Handy–Bessis bounds for a linear rotor in the potential cos θ − 20 cos⁴θ, with M = 0

A linear rigid rotor at an angle θ to a field has H = J² + V, with V = cos θ − 20 cos⁴θ, in units of its rotational constant. Its angular momentum about the field is M = 0, and J is not truncated. Bound the lowest level of this sector, E₀.

Bounds, including derived ones, are rounded outwards (lower ones down, upper ones up). Widths and widening factors come from the printed numbers, and keep two significant digits.

Let z = cos θ, with a prime for d/dz. The lowest state has no node, so μₜ = ∫zᵗψ dz are the moments of a positive measure. For a test function h, (H − E)h = R with
  R = (z² − 1)h″ + 2zh′ + (−20z⁴ + z − E)h.
At E = E₀, ∫Rψ dz = 0. Taking h = zᵗ gives
  −20μₜ₊₄ + μₜ₊₁ + [t(t + 1) − E]μₜ − t(t − 1)μₜ₋₂ = 0
With μ₀ = 1, in terms of E, μ₁, μ₂ and μ₃,
  μ₄ = −0.05E + 0.05μ₁
  μ₅ = 0.1μ₁ − 0.05Eμ₁ + 0.05μ₂
  μ₆ = −0.1 + 0.3μ₂ − 0.05Eμ₂ + 0.05μ₃
  μ₇ = (−E − 119μ₁ + 240μ₃ − 20Eμ₃)/400

Their Hankel matrix must be positive, also when weighted by 1 − z². For instance,
  μ₂μ₄ − μ₃² = −0.05Eμ₂ + 0.05μ₁μ₂ − μ₃² ≥ 0
  μ₄μ₆ − μ₅² = (2E − 2μ₁ − 6Eμ₂ + E²μ₂ − Eμ₃ − 4μ₁² + 4Eμ₁² − E²μ₁² + 2μ₁μ₂ + Eμ₁μ₂ + μ₁μ₃ − μ₂²)/400 ≥ 0
Where that fails, some h has R > 0, which the integral above forbids at E₀. At E = −13,
  h = z⁴ − 0.6z² + 0.1z + 0.37
  h′ = 4z³ − 1.2z + 0.1
  h″ = 12z² − 1.2
  R = −20z⁸ + 12z⁶ − z⁵ + 25.6z⁴ − 0.6z³ − 23.3z² + 1.87z + 6.01
R is positive for −1 < z < 1. As h > 0 too, the local energy E + R/h exceeds E, and E₀ > −13 (Barta).
At E = −10.6,
  h = z⁸ − z⁶ − 0.3z⁵ + z⁴ + 0.04z² + 0.115
  h′ = 8z⁷ − 6z⁵ − 1.5z⁴ + 4z³ + 0.08z
  h″ = 56z⁶ − 30z⁴ − 6z³ + 12z² + 0.08
  R = −20z¹² + 20z¹⁰ + 7z⁹ + 62.6z⁸ − z⁷ − 109.7z⁶ − 11.18z⁵ + 58.3z⁴ + 6.04z³ − 11.336z² + 0.115z + 1.139
R is positive for −1 < z < 1, with minimum 0.012 at z ≈ −0.848. Also h > 0, so E₀ > −10.6.
At E = −8,
  h = −z⁶ + z⁵ − z⁴ + 0.7z³ − 0.6z² + 0.2z − 0.08
  h′ = −6z⁵ + 5z⁴ − 4z³ + 2.1z² − 1.2z + 0.2
  h″ = −30z⁴ + 20z³ − 12z² + 4.2z − 1.2
  R = 20z¹⁰ − 20z⁹ + 20z⁸ − 15z⁷ − 37z⁶ + 33z⁵ + 4.3z⁴ − 6.6z³ + 3.8z² − 2.28z + 0.56
R is positive for −1 < z < 1, with minimum 0.072 at z ≈ 0.912. Here h < 0, so the local energy E + R/h is below E, and E₀ < −8.
At E = −10.24,
  h = −z⁸ + 2z⁷ + 2z⁶ − 1.4z⁴ + 0.9z³ + 0.3z² + 0.56z + 0.07
  h′ = −8z⁷ + 14z⁶ + 12z⁵ − 5.6z³ + 2.7z² + 0.6z + 0.56
  h″ = −56z⁶ + 84z⁵ + 60z⁴ − 16.8z² + 5.4z + 0.6
  R = 20z¹² − 40z¹¹ − 40z¹⁰ − z⁹ − 52.24z⁸ + 116.48z⁷ + 154.48z⁶ − 96.6z⁵ − 102.836z⁴ + 20.316z³ + 22.232z² + 1.5244z + 0.1168
R is positive for −1 < z < 1, with minimum 0.0095 at z ≈ −0.634. Here h changes sign at z ≈ −0.130. Kept only where h < 0, so that hR < 0, the test function is a trial state of energy below E, so E₀ < −10.24.
The table has the best bounds found as more moments are used, each with an exactly checked h. Diagonalization guides the search for E. The interval's width is relative to the first excitation energy in this sector, E₁ − E₀ ≈ 1.78.

moments up to | matrix size | E₀ | width | seconds
z⁴ | 3 | [−21.02, 0.19] | 12 | 0.03
z⁶ | 4 | [−16.23, −2.22] | 7.9 | 0.03
z⁸ | 5 | [−12.47, −6.80] | 3.2 | 0.04
z¹⁰ | 6 | [−10.95, −8.76] | 1.2 | 0.05
z¹² | 7 | [−10.53, −10.29] | 0.13 | 0.06
z¹⁴ | 8 | [−10.431, −10.399] | 0.018 | 0.07
z¹⁶ | 9 | [−10.4167, −10.4130] | 0.0021 | 0.07
z²⁰ | 11 | [−10.414838, −10.414809] | 1.6×10⁻⁵ | 0.1
z²⁴ | 13 | [−10.41482339, −10.41482325] | 7.9×10⁻⁸ | 0.2

With moments up to z¹²: leaving out the matrix weighted by 1 − z² widens the interval to [−49.38, −9.94], by a factor of 160.

E₀ is concave in the coefficient of z⁴ in V, with slope ⟨z⁴⟩. The same method gives E₀ ≥ −10.8257712 at −20.6 and E₀ ≥ −10.0067359 at −19.4. The chords to E₀ ≤ −10.41482325 at −20 put ⟨z⁴⟩ in [0.6801, 0.6850], and diagonalization gives 0.6826.

Let E* be the lowest level for M = 1. With test functions (1 − z²)^(1/2) h,
  R = (z² − 1)h″ + 4zh′ + (−20z⁴ + z + 2 − E)h
  −20μₜ₊₄ + μₜ₊₁ + [(t + 1)(t + 2) − E]μₜ − t(t − 1)μₜ₋₂ = 0
  μ₄ = 0.1 − 0.05E + 0.05μ₁
  μ₅ = 0.3μ₁ − 0.05Eμ₁ + 0.05μ₂
  μ₆ = −0.1 + 0.6μ₂ − 0.05Eμ₂ + 0.05μ₃
At E = −3,
  h = z⁶ + 0.5z² + 0.23
  h′ = 6z⁵ + z
  h″ = 30z⁴ + 1
  R = −20z¹⁰ + z⁷ + 49z⁶ − 34.6z⁴ + 0.5z³ + 7.5z² + 0.23z + 0.15
R is positive for −1 < z < 1, with minimum 0.15 at z ≈ −0.0154. Also h > 0, so E* > −3.
At E = 0,
  h = −z⁴ + 0.3z³ − 0.6z² + 0.3z − 0.5
  h′ = −4z³ + 0.9z² − 1.2z + 0.3
  h″ = −12z² + 1.8z − 1.2
  R = 20z⁸ − 6z⁷ + 12z⁶ − 7z⁵ − 19.7z⁴ + 5.4z³ + 5.1z² − 0.5z + 0.2
R is positive for −1 < z < 1, with minimum 0.19 at z ≈ 0.0464. Here h < 0, so the local energy E + R/h is below E, and E* < 0.
Moments up to z²⁴ put E* in [−1.66946922, −1.66946909], and E* − E₀ in [8.74535403, 8.74535430].